Testing the pair occupations of four fermion modes

Let pᵢ = ⟨nᵢ⟩ and pᵢⱼ = ⟨nᵢnⱼ⟩, in percent. Does any state, with any mixture of particle numbers, have these values?
  (a) p₁ = 56, p₂ = 82, p₃ = 60, p₄ = 52, p₁₂ = 38, p₁₃ = 30, p₁₄ = 38, p₂₃ = 42, p₂₄ = 34, p₃₄ = 44
  (b) p₁ = 44, p₂ = 52, p₃ = 38, p₄ = 40, p₁₂ = 26, p₁₃ = 10, p₁₄ = 12, p₂₃ = 26, p₂₄ = 28, p₃₄ = 4
  (c) p₁ = 26, p₂ = 36, p₃ = 54, p₄ = 64, p₁₂ = 12, p₁₃ = 26, p₁₄ = 26, p₂₃ = 20, p₂₄ = 36, p₃₄ = 34
  (d) p₁ = 66, p₂ = 50, p₃ = 62, p₄ = 42, p₁₂ = 22, p₁₃ = 30, p₁₄ = 28, p₂₃ = 32, p₂₄ = 30, p₃₄ = 34

(a) A two-body density matrix must obey the N-representability conditions D, G and Q. Their diagonal parts say that a pair's four outcomes have nonnegative probabilities, pᵢⱼ, pᵢ − pᵢⱼ, pⱼ − pᵢⱼ and 100 − pᵢ − pⱼ + pᵢⱼ:
modes | both | first only | second only | neither
1 2 | 38 | 18 | 44 | 0
1 3 | 30 | 26 | 30 | 14
1 4 | 38 | 18 | 14 | 30
2 3 | 42 | 40 | 18 | 0
2 4 | 34 | 48 | 18 | 0
3 4 | 44 | 16 | 8 | 32
For three modes, the unknown ⟨nᵢnⱼnₖ⟩ cancels between opposite outcomes. All three agree with probability 100 − pᵢ − pⱼ − pₖ + pᵢⱼ + pᵢₖ + pⱼₖ (the T1 condition), and i alone differs with pᵢ − pᵢⱼ − pᵢₖ + pⱼₖ (T2):
modes | agree | each alone differs
1 2 3 | 12 | 30, 32, 26
1 2 4 | 20 | 14, 48, 18
1 3 4 | 44 | 32, 24, 0
2 3 4 | 26 | 50, 8, 16

All pass, and a mixture of occupations has these values: 14% 0100, 16% 0110, 14% 0111, 18% 1011, 18% 1100, 8% 1101, 12% 1111.

(b) For pairs:
modes | both | first only | second only | neither
1 2 | 26 | 18 | 26 | 30
1 3 | 10 | 34 | 28 | 28
1 4 | 12 | 32 | 28 | 28
2 3 | 26 | 26 | 12 | 36
2 4 | 28 | 24 | 12 | 36
3 4 | 4 | 34 | 36 | 26
For triples:
modes | agree | each alone differs
1 2 3 | 28 | 34, 10, 28
1 2 4 | 30 | 34, 10, 26
1 3 4 | 4 | 26, 36, 34
2 3 4 | 28 | 2, 36, 34

All pass. But X = n₁ − n₂ + n₃ + n₄ is a whole number, so X(X − 1)/2 ≥ 0. As n² = n, its mean in percent would be
  p₂ − p₁₂ + p₁₃ + p₁₄ − p₂₃ − p₂₄ + p₃₄ = 52 − 26 + 10 + 12 − 26 − 28 + 4 = −2,
so no state has these values.

(c) For pairs:
modes | both | first only | second only | neither
1 2 | 12 | 14 | 24 | 50
1 3 | 26 | 0 | 28 | 46
1 4 | 26 | 0 | 38 | 36
2 3 | 20 | 16 | 34 | 30
2 4 | 36 | 0 | 28 | 36
3 4 | 34 | 20 | 30 | 16
For triples:
modes | agree | each alone differs
1 2 3 | 42 | 8, 30, 20
1 2 4 | 48 | 24, 14, 14
1 3 4 | 42 | 8, 20, 30
2 3 4 | 36 | 14, 36, 14

All pass, and a mixture of occupations has these values: 16% 0000, 14% 0001, 20% 0010, 16% 0101, 8% 0111, 14% 1011, 12% 1111.

(d) For pairs:
modes | both | first only | second only | neither
1 2 | 22 | 44 | 28 | 6
1 3 | 30 | 36 | 32 | 2
1 4 | 28 | 38 | 14 | 20
2 3 | 32 | 18 | 30 | 20
2 4 | 30 | 20 | 12 | 38
3 4 | 34 | 28 | 8 | 30
For triples:
modes | agree | each alone differs
1 2 3 | 6 | 46, 26, 22
1 2 4 | 22 | 46, 26, 6
1 3 4 | 22 | 42, 26, 10
2 3 4 | 42 | 22, 26, 10

All pass. But X = n₁ + n₂ + n₃ − n₄ − 1 is a whole number, so X(X − 1)/2 ≥ 0. Its mean in percent would be
  100 − p₁ − p₂ − p₃ + 2p₄ + p₁₂ + p₁₃ − p₁₄ + p₂₃ − p₂₄ − p₃₄ = 100 − 66 − 50 − 62 + 84 + 22 + 30 − 28 + 32 − 30 − 34 = −2,
so no state has these values.